What spin conditions add to a lower bound

Example 1: the cation C₄H₄Cl⁺ (SMILES C=C1C[C+]1Cl), in the valence orbitals of 6-31G

The cation C₄H₄Cl⁺ (SMILES C=C1C[C+]1Cl, with its heavy atoms numbered from the left). Its nuclei are fixed at these points, in Å:
C1 −0.895 −2.171 0
C2 −0.033 −1.16 0
C3 1.385 −0.657 0
C4 0.211 0.212 0
Cl −0.323 1.725 0
H6 −0.553 −3.196 0
H7 −1.962 −2.002 0
H8 1.996 −0.733 −0.896
H9 1.996 −0.733 0.896
We keep 26 electrons in 24 localized RHF/6-31G valence orbitals, freeze 18 core electrons and leave out everything beyond the span of the intrinsic atomic orbitals (built on a minimal ANO-RCC basis). Filled in Hartree–Fock: 1 = σ(C1–C2), 2 = πz(C1–C2–C4), 3 = σ(C1–H6), 4 = σ(C1–H7), 5 = σ(C2–C3), 6 = σ(C2–C4), 7 = σ(C3–C4), 8 = σ(C3–H8), 9 = σ(C3–H9), 10 = σ(C4–Cl), 11 = s(Cl), 12 = pz(Cl), 13 = p(Cl). Empty: 14 = πz*(C1–C2), 15 = σ*(C1–C2), 16 = σ*(C1–H6), 17 = σ*(C1–H7), 18 = σ*(C2–C3), 19 = σ*(C2–C4), 20 = σ*(C3–C4), 21 = σ*(C3–H8), 22 = σ*(C3–H9), 23 = pz(C4), 24 = σ*(C4–Cl).

H is the Hamiltonian in these orbitals, defined by its integrals rounded to doubles, and E(singlet), E(triplet) and E(quintet) are its lowest energies at those spins, in this finite basis and not the continuum. Energies are in millihartree, measured from the Hartree–Fock energy, rounded to −612.78334 hartree. Hartree–Fock means the solution that our iterations reach, which need not be the lowest. Bounds are proved, rounding errors included, and other numbers are only computed. The bounds are rounded outwards, and the windows between them come from the printed numbers. A solve can stop short of its optimum, usually by under 0.1 millihartree, so two solves of the same program can differ slightly.

A lower bound L comes from a semidefinite program that writes H − L as a sum of squares, plus terms that vanish at this electron number and spin. The P, Q and G conditions supply the squares O†O in which O is a sum of terms a_p a_q (P), of terms a†_p a†_q (Q), or of terms a†_p a_q and a constant (G). The T2′ condition supplies (C + u)†(C + u) + (C + v)(C + v)†, whose three-body parts cancel. Here C is a sum of cubic terms a†_p a_q a_r, and u and v are sums of single annihilators. The T1 condition supplies C†C + CC† with C a sum of terms a_p a_q a_r. The dual program minimizes the energy over one- and two-electron density matrices that give the vanishing terms a zero mean and no allowed square a negative one. No real state need have these relaxed density matrices.

Upper bounds come from selected-CI trial states of up to about a million determinants. For each state we try two or more choices of orbitals and starting point, suggested by a rough solve at its spin with the part of T2′ defined below, and keep the most promising. The number in brackets after each upper bound is the state's second-order perturbation correction, which estimates how far the bound is from the truth, unless the search has missed a lower state. Where a second-order correction has too many terms to sum, we estimate it from a random sample of them. After the rough solve, each solve starts near the trial state's density matrices or from an earlier solution, so a relaxed value that hardly affects the lower bound can stay too close to the trial state's.

The vanishing terms have the form X Y, where Y annihilates the state and X is any one-electron operator or constant. Y = N̂ − N is always available. What else we may use depends on which state of total spin S we choose to describe.
- None of them. We average over a spin multiplet and say nothing of its S. The density matrices are then spin-symmetric, which makes the program small, but the bound holds for all spins at once.
- Singlet. We also use Y = S₊, S₋ and S_z, at no extra cost.
- S_z. We take a state with S_z = S and use Y = N̂↑ − N↑ and N̂↓ − N↓. That takes about three times as many variables, and the bound holds for every spin from S up.
- Mean of S². We average over the multiplet, and use Y = Ŝ² − S(S + 1) with a constant X, which keeps the program small.
- Highest weight. We take the state with S_z = S, and use Y = S₊ as well.
Below, T2′ means its doublet part, in which C has spin ½, for a singlet or an average, and otherwise its terms that change S_z by ½. All cubic conditions means T1 and the whole of T2′. Where the relaxed occupations differ greatly from the trial state's, either the search for a trial state has missed a lower state, or the conditions don't fix the occupations, as often happens when several states have similar energies.

To gauge the correlation, we look at some of the strongest pair excitations, which move both electrons of a filled orbital i to an empty one a. Each couples to Hartree–Fock by K = (ia|ia) and lies Δ above it, so mixing in that one alone changes the energy by Δ/2 − √(Δ²/4 + K²).
Pair excitations: πz(C1–C2–C4) → πz*(C1–C2) has K = 115 and Δ = 771, which give −16.8; σ(C2–C3) → σ*(C2–C3) has K = 155 and Δ = 1611, which give −14.8; σ(C1–H6) → σ*(C1–H6) has K = 158 and Δ = 1764, which give −14.0.

The singlet, with S(S + 1) = 0, has E(singlet) ≤ −285.66 (−2.1).
spin condition | squares | relaxed ⟨Ŝ²⟩ | E(singlet) ≥ | window
none | P, Q and G | 0.04 | −412.75 | 127.09
none | with T2′ | 0.00 | −292.67 | 7.01
none | with all cubic conditions | 0.00 | −292.64 | 6.98
singlet | P, Q and G | 0.00 | −412.35 | 126.69
singlet | with T2′ | 0.00 | −292.67 | 7.01
Some orbitals' occupations, with the singlet condition:
orbital | trial state | relaxed, with P, Q and G | relaxed, with T2′
πz(C1–C2–C4) | 1.91 | 1.86 | 1.90
σ(C2–C3) | 1.96 | 1.94 | 1.96
πz*(C1–C2) | 0.08 | 0.13 | 0.08
pz(C4) | 0.06 | 0.13 | 0.07

The triplet, with S(S + 1) = 2, has E(triplet) ≤ −176.29 (−3.2).
spin condition | squares | relaxed ⟨Ŝ²⟩ | E(triplet) ≥ | window
S_z | P, Q and G | 2.04 | −306.88 | 130.59
S_z | with T2′ | 2.01 | −184.52 | 8.23
mean of S² | P, Q and G | 2.00 | −381.83 | 205.54
mean of S² | with T2′ | 2.00 | −234.55 | 58.26
mean of S² | with all cubic conditions | 2.00 | −230.71 | 54.42
highest weight | P, Q and G | 2.00 | −306.29 | 130.00
highest weight | with T2′ | 2.00 | −184.44 | 8.15
Some orbitals' occupations and spin densities n↑ − n↓, with the highest-weight condition:
orbital | trial state | relaxed, with P, Q and G | relaxed, with T2′
πz(C1–C2–C4) | 1.15, 0.82 | 1.44, 0.49 | 1.19, 0.78
σ(C2–C4) | 1.96, 0.00 | 1.89, 0.07 | 1.96, 0.01
σ(C3–C4) | 1.96, 0.00 | 1.87, 0.08 | 1.95, 0.01
p(Cl) | 2.00, 0.00 | 1.85, 0.14 | 1.98, 0.02
πz*(C1–C2) | 0.47, 0.46 | 0.42, 0.37 | 0.46, 0.45
pz(C4) | 0.54, 0.51 | 0.63, 0.56 | 0.55, 0.51

The quintet, with S(S + 1) = 6, has E(quintet) ≤ 94.28 (−4.3).
spin condition | squares | relaxed ⟨Ŝ²⟩ | E(quintet) ≥ | window
S_z | P, Q and G | 6.03 | −28.96 | 123.24
S_z | with T2′ | 6.01 | 84.56 | 9.72
mean of S² | P, Q and G | 6.00 | −263.47 | 357.75
mean of S² | with T2′ | 6.00 | −65.93 | 160.21
mean of S² | with all cubic conditions | 6.00 | −58.98 | 153.26
highest weight | P, Q and G | 6.00 | −28.48 | 122.76
highest weight | with T2′ | 6.00 | 84.63 | 9.65
Some orbitals' occupations and spin densities n↑ − n↓, with the highest-weight condition:
orbital | trial state | relaxed, with P, Q and G | relaxed, with T2′
πz(C1–C2–C4) | 1.08, 0.91 | 1.17, 0.81 | 1.09, 0.90
σ(C2–C3) | 1.94, 0.03 | 1.82, 0.13 | 1.91, 0.05
σ(C2–C4) | 1.71, 0.27 | 1.76, 0.21 | 1.71, 0.26
σ(C3–C4) | 1.75, 0.22 | 1.77, 0.19 | 1.76, 0.21
p(Cl) | 1.59, 0.41 | 1.61, 0.38 | 1.60, 0.40
πz*(C1–C2) | 0.99, 0.97 | 0.89, 0.86 | 0.98, 0.96
pz(C4) | 0.99, 0.96 | 0.94, 0.88 | 0.99, 0.95
σ*(C4–Cl) | 0.04, 0.00 | 0.16, 0.11 | 0.05, 0.01

The best bounds in each spin's table give 101.22 ≤ E(triplet) − E(singlet) ≤ 116.35 and 260.92 ≤ E(quintet) − E(triplet) ≤ 278.72. So the singlet is the lowest of these. The triplet's bound with the S_z condition, −184.52, covers every higher spin too, so the ground state of H is a singlet.

Example 2: the radical cation of 1,1-difluoroethane with its C1–H7 bond stretched to 1.45 Å, in the valence orbitals of 6-31G

The definitions and methods carry over from above, with every symbol now referring to this example.

C₂H₄F₂⁺, the radical cation of 1,1-difluoroethane (SMILES CC(F)F, with its heavy atoms numbered from the left), with its C1–H7 bond stretched from 1.09 to 1.45 Å. Its nuclei are fixed at these points, in Å:
C1 0.08 0.06 1.405
C2 −0.249 0.005 −0.069
F3 0.1 1.057 −0.785
F4 0.11 −1.093 −0.708
H5 1.19 0.067 1.466
H6 −0.28 0.976 1.878
H7 −0.386 −1.113 2.119
H8 −1.399 0 −0.042
We keep 25 electrons in 20 localized ROHF/6-31G valence orbitals of the doublet, freeze 8 core electrons and leave out everything beyond the span of the intrinsic atomic orbitals (built on a minimal ANO-RCC basis). Filled in Hartree–Fock: 1 = σ(C1–C2–H8), 2 = σ(C1–H5), 3 = σ(C1–H6), 4 = σ(C1–H7), 5 = σ(C2–F3), 6 = σ(C2–F4), 7 = s(F3), 8 = p(F3), 9 = p′(F3), 10 = s(F4), 11 = p(F4), 12 = p′(F4). Half filled: 13 = σ′(C1–C2–H8). Empty: 14 = σ*(C1–C2), 15 = σ*(C1–H5), 16 = σ*(C1–H6), 17 = σ*(C1–H7), 18 = σ*(C2–F3), 19 = σ*(C2–F4), 20 = σ*(C2–H8).

H is the Hamiltonian in these orbitals, defined by its integrals rounded to doubles, and E(doublet), E(quartet) and E(sextet) are its lowest energies at those spins, in this finite basis and not the continuum. Energies are in millihartree, measured from the Hartree–Fock energy, rounded to −276.33786 hartree.

Pair excitations: σ(C1–H7) → σ*(C1–H7) has K = 159 and Δ = 1014, which give −24.3; σ(C2–F4) → σ*(C2–F4) has K = 190 and Δ = 2445, which give −14.7; σ(C2–F3) → σ*(C2–F3) has K = 189 and Δ = 2450, which give −14.5.

The doublet, with S(S + 1) = 0.75, has E(doublet) ≤ −203.48 (−0.53).
spin condition | squares | relaxed ⟨Ŝ²⟩ | E(doublet) ≥ | window
none | P, Q and G | 0.57 | −293.17 | 89.69
none | with T2′ | 0.79 | −208.14 | 4.66
none | with all cubic conditions | 0.76 | −207.75 | 4.27
S_z | P, Q and G | 0.77 | −276.50 | 73.02
S_z | with T2′ | 0.76 | −206.50 | 3.02
mean of S² | P, Q and G | 0.75 | −292.57 | 89.09
mean of S² | with T2′ | 0.75 | −208.10 | 4.62
mean of S² | with all cubic conditions | 0.75 | −207.75 | 4.27
highest weight | P, Q and G | 0.75 | −276.04 | 72.56
highest weight | with T2′ | 0.75 | −206.45 | 2.97
Some orbitals' occupations and spin densities n↑ − n↓, with the highest-weight condition:
orbital | trial state | relaxed, with P, Q and G | relaxed, with T2′
σ(C1–H7) | 1.94, 0.00 | 1.88, 0.05 | 1.94, 0.01
p(F3) | 1.97, 0.02 | 1.96, 0.03 | 1.97, 0.02
p(F4) | 1.97, 0.02 | 1.96, 0.03 | 1.97, 0.02
σ′(C1–C2–H8) | 1.04, 0.93 | 1.14, 0.81 | 1.05, 0.92
σ*(C1–H7) | 0.06, 0.00 | 0.07, 0.01 | 0.06, 0.00

The quartet, with S(S + 1) = 3.75, has E(quartet) ≤ 101.16 (−0.85).
spin condition | squares | relaxed ⟨Ŝ²⟩ | E(quartet) ≥ | window
S_z | P, Q and G | 3.76 | 33.88 | 67.28
S_z | with T2′ | 3.75 | 97.61 | 3.55
mean of S² | P, Q and G | 3.75 | −187.35 | 288.51
mean of S² | with T2′ | 3.75 | −52.87 | 154.03
mean of S² | with all cubic conditions | 3.75 | −46.74 | 147.90
highest weight | P, Q and G | 3.75 | 34.20 | 66.96
highest weight | with T2′ | 3.75 | 97.64 | 3.52
Some orbitals' occupations and spin densities n↑ − n↓, with the highest-weight condition:
orbital | trial state | relaxed, with P, Q and G | relaxed, with T2′
σ(C1–H5) | 1.95, 0.03 | 1.94, 0.03 | 1.95, 0.03
σ(C1–H6) | 1.96, 0.01 | 1.94, 0.03 | 1.96, 0.01
σ(C1–H7) | 1.06, 0.94 | 1.09, 0.90 | 1.06, 0.93
p(F3) | 1.96, 0.03 | 1.94, 0.05 | 1.96, 0.04
σ′(C1–C2–H8) | 1.04, 0.93 | 1.09, 0.87 | 1.05, 0.93
σ*(C1–H7) | 0.96, 0.95 | 0.92, 0.91 | 0.95, 0.95
σ*(C2–F3) | 0.06, 0.03 | 0.09, 0.05 | 0.07, 0.03

The sextet, with S(S + 1) = 8.75, has E(sextet) ≤ 604.01 (−1.4).
spin condition | squares | relaxed ⟨Ŝ²⟩ | E(sextet) ≥ | window
S_z | P, Q and G | 8.77 | 514.81 | 89.20
S_z | with T2′ | 8.77 | 595.36 | 8.65
mean of S² | P, Q and G | 8.75 | 96.29 | 507.72
mean of S² | with T2′ | 8.75 | 255.75 | 348.26
mean of S² | with all cubic conditions | 8.75 | 264.79 | 339.22
highest weight | P, Q and G | 8.75 | 515.09 | 88.92
highest weight | with T2′ | 8.75 | 595.52 | 8.49
Some orbitals' occupations and spin densities n↑ − n↓, with the highest-weight condition:
orbital | trial state | relaxed, with P, Q and G | relaxed, with T2′
σ(C1–H6) | 1.93, 0.05 | 1.80, 0.17 | 1.87, 0.10
σ(C1–H7) | 1.06, 0.93 | 1.09, 0.90 | 1.06, 0.93
p′(F3) | 1.97, 0.03 | 1.85, 0.14 | 1.94, 0.06
p(F4) | 1.97, 0.02 | 1.80, 0.19 | 1.91, 0.08
p′(F4) | 1.15, 0.84 | 1.66, 0.33 | 1.33, 0.67
σ′(C1–C2–H8) | 1.06, 0.91 | 1.10, 0.86 | 1.08, 0.89
σ*(C1–H7) | 0.96, 0.96 | 0.94, 0.93 | 0.96, 0.95
σ*(C2–F3) | 0.10, 0.07 | 0.27, 0.22 | 0.14, 0.11
σ*(C2–F4) | 0.84, 0.80 | 0.55, 0.50 | 0.75, 0.70

The best bounds in each spin's table give 301.12 ≤ E(quartet) − E(doublet) ≤ 307.61 and 494.36 ≤ E(sextet) − E(quartet) ≤ 506.37. So the doublet is the lowest of these. The quartet's bound with the S_z condition, 97.61, covers every higher spin too, so the ground state of H is a doublet.

Example 3: the molecule C₃H₇NO (SMILES CCOC=N), in the valence orbitals of 6-31G

The definitions and methods carry over from above, with every symbol now referring to this example.

The molecule C₃H₇NO (SMILES CCOC=N, with its heavy atoms numbered from the left). Its nuclei are fixed at these points, in Å:
C1 −0.001 −2.223 0
C2 0.47 −0.779 0
O −0.679 0.061 0
C4 −0.495 1.39 0
N 0.545 2.083 0
H6 −0.604 −2.417 0.882
H7 −0.604 −2.417 −0.882
H8 0.857 −2.889 0
H9 1.076 −0.573 −0.893
H10 1.076 −0.573 0.893
H11 −1.456 1.894 0
H12 1.425 1.574 0
We keep 30 electrons in 27 localized RHF/6-31G valence orbitals, freeze 10 core electrons and leave out everything beyond the span of the intrinsic atomic orbitals (built on a minimal ANO-RCC basis). Filled in Hartree–Fock: 1 = σ(C1–C2), 2 = σ(C1–H6), 3 = σ(C1–H7), 4 = σ(C1–H8), 5 = σ(C2–O), 6 = σ(C2–H9), 7 = σ(C2–H10), 8 = sp(O), 9 = p(O), 10 = σ(O–C4), 11 = σ(C4–N), 12 = π(C4–N), 13 = σ(C4–H11), 14 = sp(N), 15 = σ(N–H12). Empty: 16 = σ*(C1–C2), 17 = σ*(C1–H6), 18 = σ*(C1–H7), 19 = σ*(C1–H8), 20 = σ*(C2–O), 21 = σ*(C2–H9), 22 = σ*(C2–H10), 23 = σ*(O–C4), 24 = σ*(C4–N), 25 = π*(C4–N), 26 = σ*(C4–H11), 27 = σ*(N–H12).

H is the Hamiltonian in these orbitals, defined by its integrals rounded to doubles, and E(singlet), E(triplet) and E(quintet) are its lowest energies at those spins, in this finite basis and not the continuum. Energies are in millihartree, measured from the Hartree–Fock energy, rounded to −246.84740 hartree.

- Singlet. We also use Y = S₊, S₋ and S_z, at no extra cost.

Pair excitations: π(C4–N) → π*(C4–N) has K = 146 and Δ = 795, which give −26.0; σ(N–H12) → σ*(N–H12) has K = 174 and Δ = 1887, which give −15.9; σ(C2–O) → σ*(C2–O) has K = 176 and Δ = 2067, which give −14.9.

The singlet, with S(S + 1) = 0, has E(singlet) ≤ −312.98 (−1.9).
spin condition | squares | relaxed ⟨Ŝ²⟩ | E(singlet) ≥ | window
none | P, Q and G | 0.02 | −421.18 | 108.20
none | with T2′ | 0.00 | −317.75 | 4.77
none | with all cubic conditions | 0.00 | −317.75 | 4.77
singlet | P, Q and G | 0.00 | −421.03 | 108.05
singlet | with T2′ | 0.00 | −317.75 | 4.77
Some orbitals' occupations, with the singlet condition:
orbital | trial state | relaxed, with P, Q and G | relaxed, with T2′
π(C4–N) | 1.94 | 1.92 | 1.94
σ*(C2–O) | 0.03 | 0.05 | 0.03
σ*(O–C4) | 0.03 | 0.04 | 0.03
π*(C4–N) | 0.08 | 0.11 | 0.08

The triplet, with S(S + 1) = 2, has E(triplet) ≤ −70.85 (−2.5).
spin condition | squares | relaxed ⟨Ŝ²⟩ | E(triplet) ≥ | window
S_z | P, Q and G | 2.01 | −183.33 | 112.48
S_z | with T2′ | 2.00 | −76.17 | 5.32
mean of S² | P, Q and G | 2.00 | −383.77 | 312.92
mean of S² | with T2′ | 2.00 | −245.04 | 174.19
mean of S² | with all cubic conditions | 2.00 | −244.50 | 173.65
highest weight | P, Q and G | 2.00 | −182.65 | 111.80
highest weight | with T2′ | 2.00 | −76.15 | 5.30
Some orbitals' occupations and spin densities n↑ − n↓, with the highest-weight condition:
orbital | trial state | relaxed, with P, Q and G | relaxed, with T2′
p(O) | 1.86, 0.14 | 1.84, 0.15 | 1.85, 0.14
π(C4–N) | 1.14, 0.86 | 1.45, 0.54 | 1.16, 0.84
sp(N) | 1.99, 0.00 | 1.74, 0.24 | 1.98, 0.01
σ(N–H12) | 1.98, 0.00 | 1.95, 0.02 | 1.97, 0.00
σ*(C2–O) | 0.03, 0.00 | 0.06, 0.02 | 0.03, 0.00
π*(C4–N) | 1.00, 0.98 | 0.98, 0.94 | 1.00, 0.98

The quintet, with S(S + 1) = 6, has E(quintet) ≤ 372.38 (−5.8).
spin condition | squares | relaxed ⟨Ŝ²⟩ | E(quintet) ≥ | window
S_z | P, Q and G | 6.02 | 234.83 | 137.55
S_z | with T2′ | 6.02 | 358.92 | 13.46
mean of S² | P, Q and G | 6.00 | −271.09 | 643.47
mean of S² | with T2′ | 6.00 | −71.09 | 443.47
mean of S² | with all cubic conditions | 6.00 | −69.74 | 442.12
highest weight | P, Q and G | 6.00 | 235.21 | 137.17
highest weight | with T2′ | 6.00 | 359.03 | 13.35
Some orbitals' occupations and spin densities n↑ − n↓, with the highest-weight condition:
orbital | trial state | relaxed, with P, Q and G | relaxed, with T2′
sp(O) | 1.95, 0.05 | 1.90, 0.09 | 1.93, 0.07
p(O) | 1.20, 0.80 | 1.44, 0.56 | 1.28, 0.72
π(C4–N) | 1.84, 0.15 | 1.59, 0.40 | 1.76, 0.23
sp(N) | 1.18, 0.81 | 1.37, 0.62 | 1.23, 0.76
σ*(C2–O) | 0.79, 0.76 | 0.61, 0.57 | 0.74, 0.70
σ*(O–C4) | 0.18, 0.16 | 0.21, 0.18 | 0.20, 0.17
π*(C4–N) | 1.01, 0.97 | 1.00, 0.95 | 1.01, 0.97
σ*(N–H12) | 0.05, 0.03 | 0.17, 0.14 | 0.09, 0.07

The best bounds in each spin's table give 236.83 ≤ E(triplet) − E(singlet) ≤ 246.90 and 429.88 ≤ E(quintet) − E(triplet) ≤ 448.53. So the singlet is the lowest of these. The triplet's bound with the S_z condition, −76.17, covers every higher spin too, so the ground state of H is a singlet.

Example 4: guanidine with its C–N3 bond stretched to 2.30 Å, in the valence orbitals of 6-31G

The definitions and methods carry over from above, with every symbol now referring to this example.

Guanidine (CH₅N₃, SMILES NC(N)=N, with its heavy atoms numbered from the left), with its C–N3 bond stretched from 1.38 to 2.30 Å. Its nuclei are fixed at these points, in Å:
N1 0.089 −0.724 1.264
C 0.016 0.219 0.249
N3 −0.126 −0.685 −1.862
N4 0.025 1.478 0.383
H5 −0.153 −0.393 2.185
H6 −0.266 −1.643 1.055
H7 0.352 −1.561 −1.999
H8 0.045 −0.003 −2.584
H9 0.013 1.798 1.346
We keep 24 electrons in 21 localized RHF/6-31G valence orbitals, freeze 8 core electrons and leave out everything beyond the span of the intrinsic atomic orbitals (built on a minimal ANO-RCC basis). Filled in Hartree–Fock: 1 = sp(N1), 2 = σ(N1–C), 3 = σ(N1–H5), 4 = σ(N1–H6), 5 = σ(C–N3), 6 = σ(C–N4), 7 = π(C–N4), 8 = sp(N3), 9 = σ(N3–H7), 10 = σ(N3–H8), 11 = sp(N4), 12 = σ(N4–H9). Empty: 13 = σ*(N1–C), 14 = σ*(N1–H5), 15 = σ*(N1–H6), 16 = σ*(C–N3), 17 = σ*(C–N4), 18 = π*(C–N4), 19 = σ*(N3–H7), 20 = σ*(N3–H8), 21 = σ*(N4–H9).

H is the Hamiltonian in these orbitals, defined by its integrals rounded to doubles, and E(singlet), E(triplet) and E(quintet) are its lowest energies at those spins, in this finite basis and not the continuum. Energies are in millihartree, measured from the Hartree–Fock energy, rounded to −203.84541 hartree.

- Singlet. We also use Y = S₊, S₋ and S_z, at no extra cost.

Pair excitations: σ(C–N3) → σ*(C–N3) has K = 172 and Δ = 604, which give −45.5; π(C–N4) → π*(C–N4) has K = 143 and Δ = 799, which give −24.8; σ(N4–H9) → σ*(N4–H9) has K = 169 and Δ = 1880, which give −15.1.

The singlet, with S(S + 1) = 0, has E(singlet) ≤ −295.39 (−0.86).
spin condition | squares | relaxed ⟨Ŝ²⟩ | E(singlet) ≥ | window
none | P, Q and G | 0.09 | −382.75 | 87.36
none | with T2′ | 0.00 | −299.54 | 4.15
none | with all cubic conditions | 0.00 | −299.54 | 4.15
singlet | P, Q and G | 0.00 | −381.46 | 86.07
singlet | with T2′ | 0.00 | −299.54 | 4.15
Some orbitals' occupations, with the singlet condition:
orbital | trial state | relaxed, with P, Q and G | relaxed, with T2′
σ(C–N3) | 1.81 | 1.81 | 1.81
π(C–N4) | 1.93 | 1.91 | 1.93
σ*(C–N3) | 0.21 | 0.27 | 0.21
π*(C–N4) | 0.08 | 0.10 | 0.09

The triplet, with S(S + 1) = 2, has E(triplet) ≤ −231.96 (−1.4).
spin condition | squares | relaxed ⟨Ŝ²⟩ | E(triplet) ≥ | window
S_z | P, Q and G | 2.02 | −305.97 | 74.01
S_z | with T2′ | 2.00 | −235.95 | 3.99
mean of S² | P, Q and G | 2.00 | −349.36 | 117.40
mean of S² | with T2′ | 2.00 | −247.20 | 15.24
mean of S² | with all cubic conditions | 2.00 | −246.05 | 14.09
highest weight | P, Q and G | 2.00 | −305.44 | 73.48
highest weight | with T2′ | 2.00 | −235.92 | 3.96
Some orbitals' occupations and spin densities n↑ − n↓, with the highest-weight condition:
orbital | trial state | relaxed, with P, Q and G | relaxed, with T2′
σ(C–N3) | 1.51, 0.48 | 1.57, 0.41 | 1.51, 0.48
π(C–N4) | 1.93, 0.00 | 1.89, 0.03 | 1.93, 0.00
sp(N3) | 1.49, 0.50 | 1.52, 0.47 | 1.50, 0.49
sp(N4) | 1.95, 0.04 | 1.92, 0.06 | 1.95, 0.04
σ*(C–N3) | 0.98, 0.84 | 0.94, 0.80 | 0.97, 0.83
π*(C–N4) | 0.08, 0.01 | 0.13, 0.05 | 0.09, 0.01

The quintet, with S(S + 1) = 6, has E(quintet) ≤ −7.20 (−2.8).
spin condition | squares | relaxed ⟨Ŝ²⟩ | E(quintet) ≥ | window
S_z | P, Q and G | 6.02 | −66.65 | 59.45
S_z | with T2′ | 6.00 | −11.97 | 4.77
mean of S² | P, Q and G | 6.00 | −217.77 | 210.57
mean of S² | with T2′ | 6.00 | −71.73 | 64.53
mean of S² | with all cubic conditions | 6.00 | −68.16 | 60.96
highest weight | P, Q and G | 6.00 | −66.05 | 58.85
highest weight | with T2′ | 6.00 | −11.96 | 4.76
Some orbitals' occupations and spin densities n↑ − n↓, with the highest-weight condition:
orbital | trial state | relaxed, with P, Q and G | relaxed, with T2′
sp(N1) | 1.84, 0.16 | 1.78, 0.21 | 1.83, 0.16
σ(C–N3) | 1.46, 0.53 | 1.48, 0.50 | 1.46, 0.53
π(C–N4) | 1.16, 0.84 | 1.25, 0.74 | 1.17, 0.83
sp(N3) | 1.51, 0.49 | 1.50, 0.49 | 1.52, 0.48
sp(N4) | 1.98, 0.02 | 1.92, 0.07 | 1.97, 0.02
σ*(C–N3) | 0.98, 0.83 | 0.95, 0.80 | 0.98, 0.83
π*(C–N4) | 0.99, 0.98 | 0.98, 0.95 | 0.99, 0.98
σ*(N4–H9) | 0.06, 0.03 | 0.07, 0.04 | 0.06, 0.03

The best bounds in each spin's table give 59.47 ≤ E(triplet) − E(singlet) ≤ 67.58 and 220.00 ≤ E(quintet) − E(triplet) ≤ 228.72. So the singlet is the lowest of these. The triplet's bound with the S_z condition, −235.95, covers every higher spin too, so the ground state of H is a singlet.